Dicke model of 50 qubits with a direct dipole coupling

N = 50 qubits with Pauli matrices X, Y, Z couple to an untruncated mode through q = a + a† and y = ΣXᵢ/√N. In units of a's quantum,
H = a†a + ΣZᵢ + 0.2qy − 0.25y².
Enclose the ground energy E over all spin sectors, and ⟨q²⟩.

Bounds and percentage ranges are rounded outwards (lower ends down, upper ends up). Gaps and percentage errors come from the printed numbers.

With |A|² = A†A, a†a = |a − a†|²/4 + q²/4 − 1/2, so the commuting coordinates x = (q, y) have the potential xᵀKx/4, with K = [1, 0.4; 0.4, −1]. The qubits' splitting is Δ = 2. If their total spin were an oscillator (Holstein–Primakoff), the squared frequencies would be the eigenvalues of diag(1, 2)(K + diag(0, 2)), so z² − 3z + 1.68 = 0 and z ≈ 0.745, 2.25. The unrounded roots estimate E as (Σ√z − 3)/2 − 50 ≈ −50.31760. A product state with ⟨X⟩ = 0, and each mode in its best Gaussian state, gives E ≤ −50.25000. Ritz's method on 3321 permutation-symmetric states about it gives E ≤ −50.31529, a gain of C ≈ 0.0653.

From below, subtract |A|²/4 for one operator A on each mode and each qubit, as if the ground state were a Gaussian in x.
For a: A = (a − a†) + 0.971q + 0.168y. Its commutator leaves (0.971 − 1)/2 = −0.0145.
For a qubit: A = −icY + 1.425(X − y/√50) + (0.237q + y)/√50. Its own X has the weight 1.425 + (1 − 1.425)/50 = 1.4165, so c = 2/1.4165 ≈ 1.411931 makes the commutator supply Z. In the sum over the group, Σ(X − y/√N)² = N − y² and its cross terms cancel, so the group costs 50(c² + 1.425²)/4 ≤ 50.30218.
Let W's rows be the linear forms in x that end each A. What is left of K is
K + diag(0, 1.425²) − WᵀW = [0.00099, −0.000128; −0.000128, 0.002401].
That is positive semidefinite, with the nonzero pivots 9.9e-4, 0.0024, so E ≥ −0.0145 − 50.30218 = −50.31668.

With more digits, and with parts of W left out:
restriction | lower bound | gap/C | time
no x in the mode's A (adiabatic) | −50.792 | 7.3 | 10 ms
W diagonal | −50.557 | 3.7 | 10 ms
no q in the qubits' A | −50.350 | 0.53 | 10 ms
no y in the mode's A | −50.332 | 0.26 | 10 ms
no restriction | −50.31546 | 0.0026 | 10 ms
The oscillator estimate is too low by 3.2% to 3.6% of C.

Re-optimized squares give H + 0.01q² ≥ −50.30485 and H − 0.01q² ≥ −50.32632. Subtracting E ≤ −50.31529 and dividing shows 1.044 ≤ ⟨q²⟩ ≤ 1.103 in the ground state, where a's vacuum has 1.

With one thing changed, and C taken afresh in each row:
change | product state's energy (⟨X⟩ = 0) | oscillator estimate | E | gap/C
mode–qubit couplings × 0.25 | −50.250000 | −50.294362 | [−50.292761, −50.292693] | 0.0016
× 0.5 | −50.250000 | −50.298825 | [−50.297130, −50.297047] | 0.0018
× 0.75 | −50.25000 | −50.30646 | [−50.30460, −50.30448] | 0.0022
× 1.5 | −50.25000 | −50.35297 | [−50.34975, −50.34930] | 0.0045
× 2 | −50.2500 | −50.4164 | [−50.4100, −50.4082] | 0.011
each N × 4 | −200.250000 | −200.317598 | [−200.317056, −200.317006] | 7.5e-4
each N × 20 | −1000.250000 | −1000.317598 | [−1000.317514, −1000.317479] | 5.2e-4